Closed-form bounds for a C₂₀H₁₄ hydrocarbon with four hexagons in the Hubbard model

The molecule is C₂₀H₁₄, with the SMILES C=CC1=CC=C2C(=C1)C=C1C=CC=C3C(=C)C=CC2=C13. Its 20 carbons, numbered in that order, have one π orbital each, and the 23 bonds are 1–2–…–8, 9–10–…–16, 17–18–19–20, 3–8, 6–19, 7–9, 10–20, 14–20 and 15–17. The Hamiltonian is H = −t Σ hᵢⱼ + U Σ nᵢ↑nᵢ↓, where hᵢⱼ = Σσ (c†ᵢσ cⱼσ + h.c.) hops along a bond. Here t = 1 and U = 3, so energies are in units of t.

We bracket E₀, the lowest energy of this finite lattice model with 20 π electrons, from the bond graph and its spectrum. Working figures are rounded, while bounds come from interval arithmetic.

Bounds are rounded outwards (lower ones down, upper ones up), and working figures to the nearest. Gaps and percentages come from the printed bounds, and a percentage after “at least” is rounded down.

The graph is bipartite, with the 10 atoms 1, 3, 5, 7, 10, 12, 14, 16, 17 and 19 on one sublattice and 10 on the other, so by Lieb's theorem the ground state has spin 0. Its adjacency matrix A has no zero eigenvalues, and the eigenvalues are ±x, where y = x² solves y¹⁰ − 23y⁹ + 219y⁸ − … + 16 = 0. So x = 2.5444, 2.1746, 1.8118, 1.7267, 1.3033, 1.2309, 1, 0.9121, 0.6552 and 0.2410. Dropping the repulsion gives E₀ ≥ −2Σx ≥ −27.201.

Langer and Mattis's bound splits H − 15 by spin, into two copies of Tσ + 0.75Σsᵢ(nᵢσ − ½), where Tσ is one spin's hopping and sᵢ = 2nᵢ,−σ − 1 = ±1 is conserved. With s the diagonal matrix of those signs, each is at least −½tr√(A² + 0.5625 − 0.75(As + sA)). Changing sign on one sublattice reverses only the last term, so by concavity it can be dropped:
E₀ ≥ 15 − tr√(A² + 0.5625) ≈ 15 − 2(2.6526 + 2.3003 + 1.9609 + 1.8825 + 1.5037 + 1.4414 + 1.2500 + 1.1809 + 0.9959 + 0.7878) = −16.9120, and the certified bound is E₀ ≥ −16.913.

Counting closed walks avoids the eigenvalues. From tr A² = 46, Jensen's inequality gives E₀ ≥ 15 − 20√(23/10 + 0.5625) ≥ −18.838. The graph has 23 bonds, 34 two-bond paths, 50 three-bond paths, eight three-armed stars and four 6-cycles, so tr A⁴ = 2×23 + 4×34 = 182 and tr A⁶ = 2×23 + 12×34 + 6×50 + 12×8 + 12×4 = 898. The Gauss rule with these moments of y = x² has nodes at the roots of 127y² − 799y + 682, 1.0184 and 5.2729, with weights 13.9754 and 6.0246. It can only overestimate √(y + 0.5625), whose fourth derivative is negative, so E₀ ≥ −17.126, which recovers 89% of the 1.925 that Jensen lost.

For upper bounds, let the two spins fill the negative levels of −A with opposite staggered potentials ±Δ. At Δ = 0.9, with ω = √(x² + Δ²), each eigenvalue ±x contributes −x²/ω to the hopping energy and Δ/ω to the total staggered moment.

x | eigenvalues | ω | x²/ω | Δ/ω
2.5444 | 2 | 2.699 | 2.399 | 0.333
2.1746 | 2 | 2.353 | 2.010 | 0.382
1.8118 | 2 | 2.023 | 1.623 | 0.445
1.7267 | 2 | 1.947 | 1.531 | 0.462
1.3033 | 2 | 1.584 | 1.072 | 0.568
1.2309 | 2 | 1.525 | 0.994 | 0.590
1.0000 | 2 | 1.345 | 0.743 | 0.669
0.9121 | 2 | 1.281 | 0.649 | 0.703
0.6552 | 2 | 1.113 | 0.386 | 0.809
0.2410 | 2 | 0.932 | 0.062 | 0.966

The hopping energy is −22.938, and the moment per atom is m = 0.5927. Each atom's double occupancy is (1 − mᵢ²)/4, and uneven moments only lower the total, so this spin-density wave's repulsion is at most 15(1 − m²) ≈ 9.731, and E₀ ≤ −13.206. A self-consistent unrestricted determinant reaches −13.306, with |n↑ − n↓| = 0.81 (16), 0.77 (1), 0.64 (9), 0.62 (2, 8), 0.60 (4, 11, 17), 0.59 (5, 13, 18), 0.57 (12), 0.49 (3, 6, 15), 0.48 (14, 19) and 0.46 (7, 10, 20) on the atoms in brackets.

The free determinant Φ can also be mixed with Σ(nᵢ↑ − ½)(nᵢ↓ − ½)Φ. Φ's bond orders pᵢⱼ = (sign A)ᵢⱼ run from 0.404 on 14–15 to 0.908 on 1–2. Before rounding, they have Σp⁴ = 3.721 over all pairs and Σp³ = 5.393 over bonds. By Wick's theorem the new state has norm² v = (20 + 2×3.721)/16 = 1.715, and lies (27.200 + 2×5.393)/(4v) = 5.537 above Φ. This two-state mixture has about −12.200 + 2.7685 − √(2.7685² + 9v), and gives E₀ ≤ −14.237.

A product of singlets puts the six-electron ground state on the hexagons {3, 4, 5, 6, 7, 8} and {10, 11, 12, 13, 14, 20} (at most −4.4333 each) and the two-electron one on 1–2, 15–17 and 18–19 (1.5 − √6.25 = −1.0000 each), and leaves one electron on each of atoms 9 and 16. The other eight bonds average to zero, so E₀ ≤ −11.866.

With the two-state mixture, −16.913 ≤ E₀ ≤ −14.237, a gap of 19% of that state's binding energy from separate atoms. A matrix-product state of bond dimension 200 reaches −15.355, so at least 41% of that gap is on the upper side. Redoing the closed-form constructions at other U, with Δ retuned (to 0, the free determinant, for U ≤ 1), gives:

U | E₀ ≥ | ≤ spin-density wave | ≤ two-state mixture | ≤ product of singlets | gap to the best of these
0.5 | −24.873 | −24.700 | −24.776 | −19.847 | 0.39%
1 | −22.855 | −22.200 | −22.494 | −17.886 | 1.6%
2 | −19.528 | −17.229 | −18.242 | −14.527 | 7.0%
4 | −14.826 | −10.503 | −10.356 | −9.822 | 41%
8 | −9.642 | −5.608 | 4.732 | −5.512 | 72%
16 | −5.440 | −2.856 | 34.433 | −2.859 | 90%